Barta's bound for the Heisenberg model on a 19-site fragment of the honeycomb lattice

For 19 spins 1/2, H = Σ Sᵢ·Sⱼ over 21 bonds: 1–4, 2–3, 2–6, 3–7, 4–5, 4–8, 6–10, 7–8, 7–11, 8–12, 9–13, 10–11, 10–14, 11–15, 12–16, 13–14, 14–17, 15–16, 15–18, 17–18, 18–19. Bound the lowest energy E with total Sᶻ = 1/2, and the step from E to the lowest energy with Sᶻ = 3/2.

Bounds are rounded outwards (lower ones down, upper ones up) unless marked “about”. Errors and the step's range come from the printed bounds.

Rotating the sublattice {2,4,7,10,12,13,15,17,19} by π about z (Marshall) makes every exchange element −1/2, so E ≥ min Hψ/ψ for any ψ > 0 on the 92,378 configurations with 9 spins down. By Lieb–Mattis the ground state has spin (10 − 9)/2 = 1/2, so E is its energy. If a counts antiparallel bonds, ψ = 1 has Hψ/ψ = 5.25 − a. As a is at most 21 and averages 21×2×9×10/(19×18) = 210/19, −15.75 ≤ E ≤ −5.802.

Take ψ = tᵃ with t = 1.33. Exchanging an antiparallel bond's spins adds −½t^(the change in a) to the diagonal energy. The worst configuration at each a:
a | configurations | down spins of the worst | Hψ/ψ
21 | 1 | {2,4,7,10,12,13,15,17,19} | −5.25 − ½(t⁻¹ + 6t⁻² + 7t⁻³ + 7t⁻⁴) ≥ −9.929
20 | 5 | {3,4,6,8,9,11,14,16,18} | −4.75 − ½(2 + 2t⁻¹ + 5t⁻² + 6t⁻³ + 5t⁻⁴) ≥ −9.990
19 | 21 | {2,4,7,9,10,12,14,15,18} | −4.25 − ½(1 + 6t⁻¹ + 7t⁻² + 2t⁻³ + 3t⁻⁴) ≥ −9.889
18 | 113 | {3,4,6,8,11,13,16,17,19} | −3.75 − ½(3 + 7t⁻¹ + 6t⁻² + t⁻³ + t⁻⁴) ≥ −9.950
17 | 453 | {2,4,8,10,11,13,16,17,19} | −3.25 − ½(7 + 5t⁻¹ + 3t⁻² + 2t⁻³) ≥ −9.903
16 | 1390 | {3,4,6,8,9,14,15,16,18} | −2.75 − ½(t⁴ + 5 + 5t⁻¹ + 3t⁻² + 2t⁻³) ≥ −9.968
15 | 3510 | {3,4,6,8,13,14,15,16,18} | −2.25 − ½(t⁴ + t + 6 + 5t⁻¹ + 2t⁻²) ≥ −9.925
14 | 7170 | {3,4,6,8,13,15,16,17,18} | −1.75 − ½(t⁴ + t² + 2t + 4 + 4t⁻¹ + 2t⁻²) ≥ −9.599
13 | 11,346 | {2,4,6,8,12,13,14,15,18} | −1.25 − ½(t⁴ + 2t² + 2t + 5 + 3t⁻¹) ≥ −9.542
12 | 14,902 | {2,4,6,8,12,13,15,17,18} | −0.75 − ½(t⁴ + t³ + 3t² + t + 3 + 3t⁻¹) ≥ −9.437
11 | 16,060 | {2,4,6,8,9,12,15,17,18} | −0.25 − ½(t⁴ + 2t³ + 3t² + t + 3 + t⁻¹) ≥ −9.362
10 | 14,596 | {1,3,7,10…14,19} | 0.25 − ½(t⁴ + 2t³ + 4t² + t + 1 + t⁻¹) ≥ −8.746
9 | 11,102 | {1,6…12,19} | 0.75 − ½(2t⁴ + t³ + 4t² + t + 1) ≥ −8.259
8 | 6794 | {1,3,7,10,11,13,14,15,16} | 1.25 − ½(2t⁴ + 2t³ + 3t² + t) ≥ −7.550
7 | 3278 | {1,4,5,6,9,10,11,15,16} | 1.75 − ½(4t⁴ + 2t² + t) ≥ −6.942
6 | 1233 | {1,2,4,5,6,10,11,15,16} | 2.25 − ½(4t⁴ + 2t²) ≥ −5.777
5 | 332 | {3,7,8,9,11,12,13,15,16} | 2.75 − ½(3t⁴ + t³ + t²) ≥ −4.005
4 | 63 | {2,3,6,7,10,11,15,18,19} | 3.25 − ½(2t⁴ + 2t³) ≥ −2.232
3 | 9 | {1,4,5,9,13,14,17,18,19} | 3.75 − ½(3t⁴) ≥ −0.944
So E ≥ −9.990. Raising t worsens the row a = 16, and lowering it a = 20. Numerically, those values of a hold 17% and 4.4% of the true state's weight.

For comparison, H is the sum of the stars of 1, 2 and 3 bonds around {2,4,7,10,12,13,15,17,19}, with the minima −(1 + 2)/4, −(2 + 2)/4 and −(3 + 2)/4, so E ≥ −0.75 − 4×1 − 4×1.25 = −9.75.

The eigenvector certifies −8.63144 ≤ E ≤ −8.63143. Barta's and Rayleigh's bounds, each optimized, with parameters counted after symmetry and errors relative to that upper end:
  tᵃ (1 parameter, 0.3 s): −9.970 (16%) and −8.106 (6.1%)
  a factor per bond and site (37 parameters, 3 s): −9.347 (8.3%) and −8.341 (3.4%)
  + pairs at distance 2 (67 parameters, 7 s): −9.236 (7.0%) and −8.480 (1.8%)
Rayleigh's best t is about 1.581, and at its unrounded value Barta's bound is about −14.1.

With 8 spins down, such functions give [−8.921, −8.251]. So by them alone the step lies between −8.921 + 8.48 = −0.441 and −8.251 + 9.236 = 0.985, which doesn't even show its sign. That sector's eigenvector certifies [−8.34119, −8.34118], and the two eigenvectors narrow the difference to [0.29024, 0.29026].